The order of the low levels of HeH₃³⁺ (line, R = 1.5 bohr)

Two electrons move in the continuum around fixed nuclei: H(1), He, H(2) and H(3) lie on a line in that order, with spacing R, where R = 1.5. In atomic units Ĥ = h₁ + h₂ + 1/r₁₂, with h = −∇²/2 − 1/r_H(1) − 2/r_He − 1/r_H(2) − 1/r_H(3). Energies omit the nuclear repulsion, 1/1.5 + 2·2/1.5 + 1/3 + 2/3 + 1/4.5 ≈ 4.556. The point group is C∞v, of whose rotations about the z axis only multiples of 45° are used to sort the states. Levels are numbered 1¹Σ⁺, 2¹Σ⁺, … in each sector. How much of their order can be proved?

Bounds are rounded outwards (lower ones down, upper ones up). Gaps come from the printed numbers.

The states of h below −0.621 are counted by the eigenvalues above 1 of its Birman–Schwinger kernel. Expanding that in 2024 Sturmians, with a bound on the rest, shows that eigenvalue number 28 is at most 0.977, so there are only 27: 9×σ + 5×π + 3×δ + φ. Gaussian orbitals |i⟩ approximate those, and 2×π + 4×σ more allow for correlation. Bounds on their residuals prove h ≥ Σ eᵢ|i⟩⟨i| − 0.621(1 − P), where P projects on all 35. These are the main ones used below, with their radius about the centre of charge, their mean inverse distance from each kind of centre (which shows where they sit) and their e:

orbital | √⟨r²⟩ | ⟨1/r_H(1)⟩ | ⟨1/r_He⟩ | ⟨1/r_H(2)⟩ | ⟨1/r_H(3)⟩ | e
1σ | 1.03 | 0.66 | 1.98 | 0.72 | 0.35 | −3.685
2σ | 1.69 | 0.49 | 0.67 | 1.17 | 0.70 | −2.469
3σ | 2.32 | 1.02 | 0.71 | 0.47 | 0.48 | −1.961
1π | 1.92 | 0.46 | 0.68 | 0.55 | 0.35 | −1.743
4σ | 2.6 | 0.37 | 0.62 | 0.62 | 0.84 | −1.531
5σ | 2.7 | 0.45 | 0.45 | 0.58 | 0.36 | −1.308
2π | 2.7 | 0.40 | 0.44 | 0.47 | 0.42 | −1.249
1δ | 3.0 | 0.32 | 0.39 | 0.37 | 0.29 | −1.046

Without repulsion a configuration has its bare energy, the sum of its e. A state with an electron outside P is only known to lie above −3.685 − 0.621 = −4.306, a ceiling on every bound from these orbitals. Bazley's projection restores part of the repulsion: by Cauchy–Schwarz, 1/r₁₂ is at least the operator that is (Q r₁₂ Q)⁻¹ on a set Q of configurations and 0 elsewhere, so that replacement lowers every level. Here Q holds all 1225 products, and the true Ĥ in the same space gives upper bounds (38 s). Each gap is relative to the level's distance below the one-electron ion at −3.683.

level | leading configuration (uncertified) | its bare energy | lower | upper | gap
1¹Σ⁺ | (1σ)² 92% | −3.685 − 3.685 = −7.370 | −6.346 | −6.272 | 2.9%
1³Σ⁺ | 1σ 2σ 96% | −3.685 − 2.469 = −6.154 | −5.647 | −5.635 | 0.61%
2¹Σ⁺ | 1σ 2σ 88% | −3.685 − 2.469 = −6.154 | −5.542 | −5.507 | 1.9%
2³Σ⁺ | 1σ 3σ 95% | −3.685 − 1.961 = −5.646 | −5.147 | −5.132 | 1.0%
3¹Σ⁺ | 1σ 3σ 84% | −3.685 − 1.961 = −5.646 | −5.056 | −5.014 | 3.2%
1³Π | 1σ 1π 94% | −3.685 − 1.743 = −5.428 | −4.902 | −4.888 | 1.2%
1¹Π | 1σ 1π 87% | −3.685 − 1.743 = −5.428 | −4.848 | −4.821 | 2.4%
3³Σ⁺ | 1σ 4σ 94% | −3.685 − 1.531 = −5.216 | −4.796 | −4.778 | 1.6%
4¹Σ⁺ | 1σ 4σ 78% | −3.685 − 1.531 = −5.216 | −4.714 | −4.657 | 5.9%
4³Σ⁺ | 1σ 5σ 91% | −3.685 − 1.308 = −4.993 | −4.601 | −4.587 | 1.5%
5¹Σ⁺ | 1σ 5σ 88% | −3.685 − 1.308 = −4.993 | −4.600 | −4.585 | 1.7%
2³Π | 1σ 2π 92% | −3.685 − 1.249 = −4.934 | −4.548 | −4.535 | 1.5%
2¹Π | 1σ 2π 88% | −3.685 − 1.249 = −4.934 | −4.538 | −4.522 | 1.9%
1³Δ | 1σ 1δ 90% | −3.685 − 1.046 = −4.731 | −4.389 | −4.372 | 2.5%
1¹Δ | 1σ 1δ 89% | −3.685 − 1.046 = −4.731 | −4.388 | −4.370 | 2.6%

The same calculation puts every other level at −4.355 or above, so exactly 5·1 + 3·2 + 4·3 + 3·6 = 41 states lie lower, counting each level's spin and spatial degeneracy. The proved order is 1¹Σ⁺ < 1³Σ⁺ < 2¹Σ⁺ < 2³Σ⁺ < 3¹Σ⁺ < 1³Π < 1¹Π < 3³Σ⁺ < 4¹Σ⁺ < {4³Σ⁺, 5¹Σ⁺} < {2³Π, 2¹Π} < {1³Δ, 1¹Δ}, with overlapping enclosures in braces.

Separate Temple–Lehmann bounds with correlated Gaussians narrow 1¹Σ⁺ to [−6.2799249, −6.2798674], 1³Σ⁺ to [−5.636514, −5.636296] and 1³Π to [−4.890975, −4.890370].

Where one configuration makes up at least half of both a triplet and a singlet of the same symmetry, the best of these enclosures test Hund's rule. The means are those of the pure configuration in each spin:

configuration | levels | ⟨r₁₂⟩ | ⟨1/r₁₂⟩ | singlet − triplet | lower level
1σ 2σ | 1³Σ⁺, 2¹Σ⁺ | 2.13, 1.85 | 0.546, 0.721 | [0.094296, 0.129514] | triplet
1σ 3σ | 2³Σ⁺, 3¹Σ⁺ | 2.21, 2.08 | 0.533, 0.691 | [0.076, 0.133] | triplet
1σ 1π | 1³Π, 1¹Π | 2.04, 1.85 | 0.578, 0.703 | [0.042370, 0.069975] | triplet
1σ 4σ | 3³Σ⁺, 4¹Σ⁺ | 2.76, 2.71 | 0.444, 0.562 | [0.064, 0.139] | triplet
1σ 5σ | 4³Σ⁺, 5¹Σ⁺ | 2.74, 2.72 | 0.433, 0.459 | [−0.013, 0.016] | undecided
1σ 2π | 2³Π, 2¹Π | 2.77, 2.76 | 0.422, 0.444 | [−0.003, 0.026] | undecided
1σ 1δ | 1³Δ, 1¹Δ | 2.99, 2.99 | 0.386, 0.394 | [−0.016, 0.019] | undecided